A particle in a nonomino

· A · ·
B C · ·
D E F G
· H I ·

A to I are unit squares. Bound the lowest eigenvalue λ of the continuum −∇² in the lettered region, with ψ = 0 on its walls. How is the kinetic energy shared between the directions?

Bounds, including the ranges in percent, are rounded outwards (lower ones down, upper ones up). Gaps and those ranges come from the printed bounds.

Enlarging the region lowers λ, so the enclosing 4×4 box gives λ ≥ π²(1/16 + 1/16) ≥ 1.233. Rounding it into a disc of the same area 9 also lowers it (Faber–Krahn), so λ ≥ 2.4048²π/9 ≥ 2.018. Along a wall-to-wall chord of length ℓ, the kinetic energy is at least π²/ℓ² per unit probability. Summed over the axis-parallel chords through a point, 1/ℓ² is 1/16 + 1/16 = 1/8 in E; 1/16 + 1/4 = 5/16 in C, D, F and H; 1/4 + 1/4 = 1/2 in B and I; 1/16 + 1 = 17/16 in A and G. So λ ≥ π²/8 ≥ 1.233.

The inscribed 2×2 rectangle BCDE gives λ ≤ π²/2 ≤ 4.935. A better trial state mixes the normalized ground states of four rectangles, each extended by zero: u₁ on BCDE (2×2, level 4.935), u₂ on EFHI (2×2, level 4.935), u₃ on ACEH (1×4, level 10.49) and u₄ on DEFG (4×1, level 10.49). Where they overlap, (∫uᵢuⱼ, ∫∇uᵢ·∇uⱼ) is (0.101, −0.500) for u₁u₂; (0.509, 1.58) for u₁u₃ and u₂u₄; (0.360, 1.12) for u₁u₄ and u₂u₃; (0.335, 0.415) for u₃u₄. These are rounded to the safe side, and ψ = 10u₁ + 10u₂ + u₃ + u₄ has ∫ψ² ≥ 257.63 and ∫|∇ψ|² ≤ 1016.81, so λ ≤ 3.947.

Hersch's method gives each shared edge its own number p, and adds p∫ψ² over that edge to the energy on one side and −p∫ψ² on the other, which changes nothing in total. Each square then separates into intervals with these Robin coefficients at their ends (∞ at walls), and λ is at least the lowest square's level. The table gives each interval's two coefficients and its ground state, with rounded constants and coordinates measured within the square, and adds up the exact levels, each rounded down.

square | x ends: ground state | y ends: ground state | level ≥
A | (∞, ∞): sin(πx) | (−2.6, ∞): sinh(2.57(1−y)) | 9.86 − 6.61 = 3.25
B | (∞, −0.6): sin(1.05x) | (−0.2, ∞): sin(1.43(1−y)) | 1.10 + 2.05 = 3.15
C | (0.6, ∞): sin(1.88(1−x)) | (−0.9, 2.6): sinh(0.642(1−y) + 0.25) | 3.53 − 0.42 = 3.11
D | (∞, −0.9): sin(0.542x) | (∞, 0.2): sin(1.69y) | 0.29 + 2.85 = 3.14
E | (0.9, 0.9): cos(1.25x − 0.62) | (0.9, 0.9): cos(1.25y − 0.62) | 1.55 + 1.55 = 3.10
F | (−0.9, 2.6): sinh(0.642(1−x) + 0.25) | (0.6, ∞): sin(1.88(1−y)) | −0.42 + 3.53 = 3.11
G | (−2.6, ∞): sinh(2.57(1−x)) | (∞, ∞): sin(πy) | −6.61 + 9.86 = 3.25
H | (∞, 0.2): sin(1.69x) | (∞, −0.9): sin(0.542y) | 2.85 + 0.29 = 3.14
I | (−0.2, ∞): sin(1.43(1−x)) | (∞, −0.6): sin(1.05y) | 2.05 + 1.10 = 3.15

Hence λ ≥ 3.10, set by E. Subdividing tightens this. Each row below uses the optimal p on its grid for the lower bound, and Rayleigh–Ritz with piecewise biquadratic functions for the upper one. Graded parts grow as 1:3:5:… from both ends.

parts per side | numbers p | functions | lower | upper | gap/upper | time
1 | 10 | 21 | 3.13 | 3.66 | 14% | 5 ms
2 equal | 56 | 113 | 3.33 | 3.61 | 7.8% | 9 ms
4 equal | 256 | 513 | 3.45 | 3.59 | 3.9% | 20 ms
8 equal | 1088 | 2177 | 3.520 | 3.576 | 1.6% | 70 ms
8 graded | 1088 | 2177 | 3.540 | 3.572 | 0.90% | 70 ms
16 graded | 4480 | 8961 | 3.5618 | 3.5706 | 0.25% | 0.5 s

The certificate's 3.10 closes 70% of the gap between Faber–Krahn's 2.018 and the upper bound 3.5706.

Let T be the ground state's kinetic energy along the x axis. Multiplying that term by t is the same as dividing lengths along the axis by √t, and the new level is at most 3.5706 + (t − 1)T.

t | lower | upper | hence
0.25 | 1.9147 | 1.9228 | T ≤ 2.21
0.64 | 2.875 | 2.888 | T ≤ 1.94
0.81 | 3.208 | 3.222 | T ≤ 1.91
1.21 | 3.919 | 3.936 | T ≥ 1.65
1.44 | 4.297 | 4.316 | T ≥ 1.65
4 | 7.659 | 7.692 | T ≥ 1.36

With 3.5618 ≤ λ ≤ 3.5706, T is 46% to 54% of λ along x (the best trial state has 50.0%).